Band bottom of a centred rectangular array of dots and antidots with plane group c2mm

A particle in the infinite continuum has H = −∇²/(4π²) + V. The cell is spanned by perpendicular vectors of lengths 1 and 1.5, with the extra translation (1/2, 1/2). With centres in fractional coordinates, V = −6 in a disc of radius 0.19 centred at (0, 1/2); V = 6 in discs of radius 0.09 centred at (0, 0.15) and (0, 0.85); and V = 0 elsewhere. Bound its least energy E₀.

Bounds are rounded outwards (lower ones down, upper ones up), and each term in a sum's upper bound is rounded up. Percentage widths come from the printed numbers.

The discs fill f = 2×π×0.19²/1.5 ≈ 0.151215 and 4×π×0.09²/1.5 ≈ 0.06786 of the cell. So ⟨V⟩ ≈ −0.5001, its variance is σ² ≈ 7.637, and −6 ≤ E₀ ≤ −0.50. Wave vectors are listed in the reciprocal basis, so exp(2πi G·r) is periodic for integers G = (h, j) with h + j even, and |G|² = h² + (4/9)j². The ground state is periodic, and every wave but the constant has kinetic energy t = |G|² ≥ 13/9. Temple's bound fails, since 13/9 − 6 doesn't exceed ⟨V⟩. Capping all those t at 13/9 lowers H to 13/9 + V minus 13/9 times the projector on the constant. So E is a lower bound if 13/9 + V − E is positive, with harmonic mean at least 13/9. At E = −4.83 that mean is 1/(0.151215/(13/9 − 1.17) + 0.06786/(13/9 + 10.83) + 0.780925/(13/9 + 4.83)) ≈ 1.468.

The Fourier coefficients are V(G) = Σ V f F S, where F = 2J₁(x)/x at x = 2π|G| × radius, and S is the mean of exp(−2πi G·r) over the centres. Let w sum |V(G)|² over a set of equivalent G, so that by Parseval the w total σ². Off the constant, H ≥ t − 6, so by the Schur complement any E below −41/9 with Σ w/(t − 6 − E) ≤ ⟨V⟩ − E is a lower bound. Try E = −5.48, with F and w calculated from unrounded values:

G | count | t | x | F | S | w | w/(t − 0.52) ≤
(1, 1) | 4 | 13/9 | 1.43, 0.68 | 0.764, 0.943 | −1, 0.588 | 3.3766 | 3.653
(0, 2) | 2 | 16/9 | 1.59, 0.75 | 0.715, 0.931 | 1, −0.309 | 1.173 | 0.933
(2, 0) | 2 | 4 | 2.39, 1.13 | 0.438, 0.848 | 1, 1 | 0.00539 | 0.002
(1, 3) | 4 | 5 | 2.67, 1.26 | 0.338, 0.813 | −1, −0.951 | 0.000280 | 0.001
(2, 2) | 4 | 52/9 | 2.87, 1.36 | 0.269, 0.786 | 1, −0.309 | 0.4708 | 0.090
(0, 4) | 2 | 64/9 | 3.18, 1.51 | 0.168, 0.741 | 1, −0.809 | 0.315 | 0.048
(3, 1) | 4 | 85/9 | 3.67, 1.74 | 0.036, 0.667 | −1, 0.588 | 0.149 | 0.017
(2, 4) | 4 | 100/9 | 3.98, 1.88 | −0.029, 0.617 | 1, −0.809 | 0.125 | 0.012

The remaining 2.02, or 26% of σ², has t ≥ 109/9 and adds at most 0.175. The total, 4.931, is under ⟨V⟩ − E ≥ 4.979, so E₀ ≥ −5.48, which is worse than −4.83.

Now keep all waves below t = Λ, and write [g] for a function's matrix in them. Schur's bound subtracts ([V²] − [V]²)/(Λ − 6 − E) from [V]. Capping the kinetic energy at Λ replaces [V] by [1/(Λ + V − E)]⁻¹ − Λ + E, since a positive g is at least [1/g]⁻¹. Either way, E is a lower bound if t plus that matrix has no eigenvalue below E.

waves | Λ | Ritz (upper) | Schur | capped | width/(⟨V⟩ − E₀) | time
1 | 13/9 | −0.50 | −5.96 | −4.83 | 130% | 5 ms
7 | 4 | −2.93 | −5.47 | −4.20 | 38% | 5 ms
23 | 100/9 | −3.79 | −3.98 | −3.92 | 3.9% | 7 ms
69 | 277/9 | −3.824 | −3.856 | −3.853 | 0.87% | 15 ms
201 | 85 | −3.8313 | −3.8380 | −3.8378 | 0.20% | 72 ms
597 | 256 | −3.8332 | −3.8345 | −3.8345 | 0.039% | 0.8 s

So −3.8345 ≤ E₀ ≤ −3.8332. The table's percentages take ⟨V⟩ − E₀ as 3.3331. From 69 waves on, the width falls about as Λ^−1.5. The Ritz state has kinetic energy 1.5, and 89% and 0.0042% of its weight in the two sets of discs, which fill 15% and 6.8%.

Second-order perturbation theory has Σw/t ≈ 2.338 + 0.660 + 0.001 + 6×10⁻⁵ + 0.081 + 0.044 + 0.016 + 0.011, plus at most 0.167. Its energy, in [−3.82, −3.65], is provably too high.

At other strengths:

V scaled by | ⟨V⟩ | capped, one wave | E₀ from 201 waves
−1 | 0.50 | −4.68 | [−1.244, −1.228]
0.25 | −0.13 | −0.59 | [−0.393, −0.391]
1 | −0.50 | −4.83 | [−3.8378, −3.8313]
4 | −2.00 | −22.79 | [−21.085, −21.046]